13 repelling beads joined by 21 springs

Classical beads a to m move in a plane. Each of the springs ab, aj, al, am, bc, bg, cd, ci, ck, de, ef, ej, em, fg, fk, gh, gm, hi, ij, ik, kl has the energy r²/2, and each of the 78 pairs of beads adds 1/r², r being their distance. Springs can cross. Enclose the lowest energy E₀.

Bounds are rounded outwards (lower ones down, upper ones up), the best c down, and energies in other dimensions up. Unless stated otherwise, gaps come from the printed bounds.

For any w > 0, 1/r² ≥ m(w) − wr²/2 with m = √(2w), and equality at w = 2/r⁴. Giving each pair a weight w leaves Σ m(w) plus a quadratic form in the positions, with the matrix Ω = L − L(w), where L is the springs' graph Laplacian and L(w) that of the weights. So Ω ⪰ 0 proves E₀ ≥ Σ m(w).

Equal weights. The degrees are 4, 3, 4, 2, 4, 3, 4, 2, 4, 3, 4, 2, 3, and det(λ − L) = λ(λ⁴ − 14λ³ + 67λ² − 126λ + 79)²(λ⁴ − 14λ³ + 67λ² − 132λ + 91). Its lowest nonzero root, 1.3403, must cover the eigenvalue 13w of L(w), so w = 0.1031 and E₀ ≥ 35.41.

Paths. There are 21, 42, 15 pairs at graph distances D = 1, 2, 3. Try w = c/D⁴. By Cauchy–Schwarz a pair's r² is at most D times the sum of r² along a shortest path, so it loads each spring there by c/D³, shared equally among such paths. The loads, divided by c, are
bc fk ij: 1 + 5/8 + (23/15)/27 = 1.6818
cd hi kl: 1 + 4/8 + (16/5)/27 = 1.6185
ab aj bg ef ej fg: 1 + 4/8 + (32/15)/27 = 1.579
al de gh: 1 + 4/8 + (28/15)/27 = 1.5691
ci ck ik: 1 + 4/8 + 1/27 = 1.537
am em gm: 1 + 3/8 + (47/15)/27 = 1.491
Loads up to 1 keep Ω ⪰ 0, so c ≈ 0.5946. The unrounded c gives m ≈ 1.0905, 0.2726, 0.1212 and E₀ ≥ 36.16. Testing Ω directly allows c = 0.7405, for 40.36.

Free weights. E is convex in the Gram matrix of the beads, so its minimum in 12 dimensions is easy to find, and its unrounded distances give the best w, here rounded down.
pairs | D | r | w | m | r in 2D
ab aj bg ef ej fg | 1 | 1.447 | 0.455 | 0.95394 | 0.95–1.75
al de gh | 1 | 1.447 | 0.455 | 0.95394 | 1.19–2.07
am em gm | 1 | 1.416 | 0.497 | 0.99700 | 1.27–1.77
bc fk ij | 1 | 1.492 | 0.403 | 0.89778 | 1.19–2.50
cd hi kl | 1 | 1.453 | 0.449 | 0.94763 | 1.20–2.31
ci ck ik | 1 | 1.371 | 0.566 | 1.06395 | 0.99–1.12
ac ai cg ei ek gk | 2 | 2.132 | 0.0967 | 0.43977 | 1.05–3.28
ae ag eg | 2 | 1.941 | 0.14 | 0.52915 | 1.19–2.57
ak ce gi | 2 | 2.002 | 0.124 | 0.49800 | 1.94–2.44
bd fl hj | 2 | 2.359 | 0.0646 | 0.35944 | 2.98–3.48
bf bj fj | 2 | 2.158 | 0.0921 | 0.42919 | 1.05–2.24
bh bl df dj fh jl | 2 | 2.157 | 0.0923 | 0.42965 | 1.24–2.84
bi bk cf cj fi jk | 2 | 1.987 | 0.128 | 0.50596 | 1.23–2.20
bm fm jm | 2 | 1.837 | 0.175 | 0.59161 | 1.12–2.66
ch cl di dk hk il | 2 | 2.275 | 0.0746 | 0.38626 | 1.65–3.44
dm hm lm | 2 | 2.559 | 0.0466 | 0.30529 | 2.45–3.84
ad ah dg eh el gl | 3 | 2.646 | 0.0407 | 0.28531 | 1.47–3.94
af be gj | 3 | 2.222 | 0.082 | 0.40497 | 1.03–3.10
cm im km | 3 | 2.567 | 0.046 | 0.30332 | 2.57–3.55
dh dl hl | 3 | 3.081 | 0.0221 | 0.21024 | 2.33–4.32
Ω has the diagonal 1.377, 0.741, 1.247, 0.525, 1.377, 0.741, 1.377, 0.525, 1.247, 0.741, 1.247, 0.525, 0.706, and exact elimination finds only the positive pivots 1.38, 0.525, 0.646, 0.173, 0.379, 0.187, 0.371, 0.04, 0.02, 0.007, 0.009, 0.002. So E₀ ≥ 43.47. Weights of 14 digits (0.01 s) give 43.51, and with the best of 150 descents in 2D,
43.51 ≤ E₀ ≤ 53.04.

Relative to the upper bound, the gap is 33% with equal weights, 32% with paths, 24% with the best c and 18% with free weights. The relaxed optimum spans 5 dimensions (numerically), with Σx² = 6.71, 6.71, 6.53, 3.19, 3.19 along its principal axes. The trial has Σx² = 17.8, 15.4. Of the gap, from unrounded values, 6.8% is the quadratic form Ω, and the tangents lose 93.2%, led by the rows of bc (10.3%), ac (10.1%) and bh (9.1%). The best energies found in 1D (105.13) and in 3D (46.14) obey the same bound.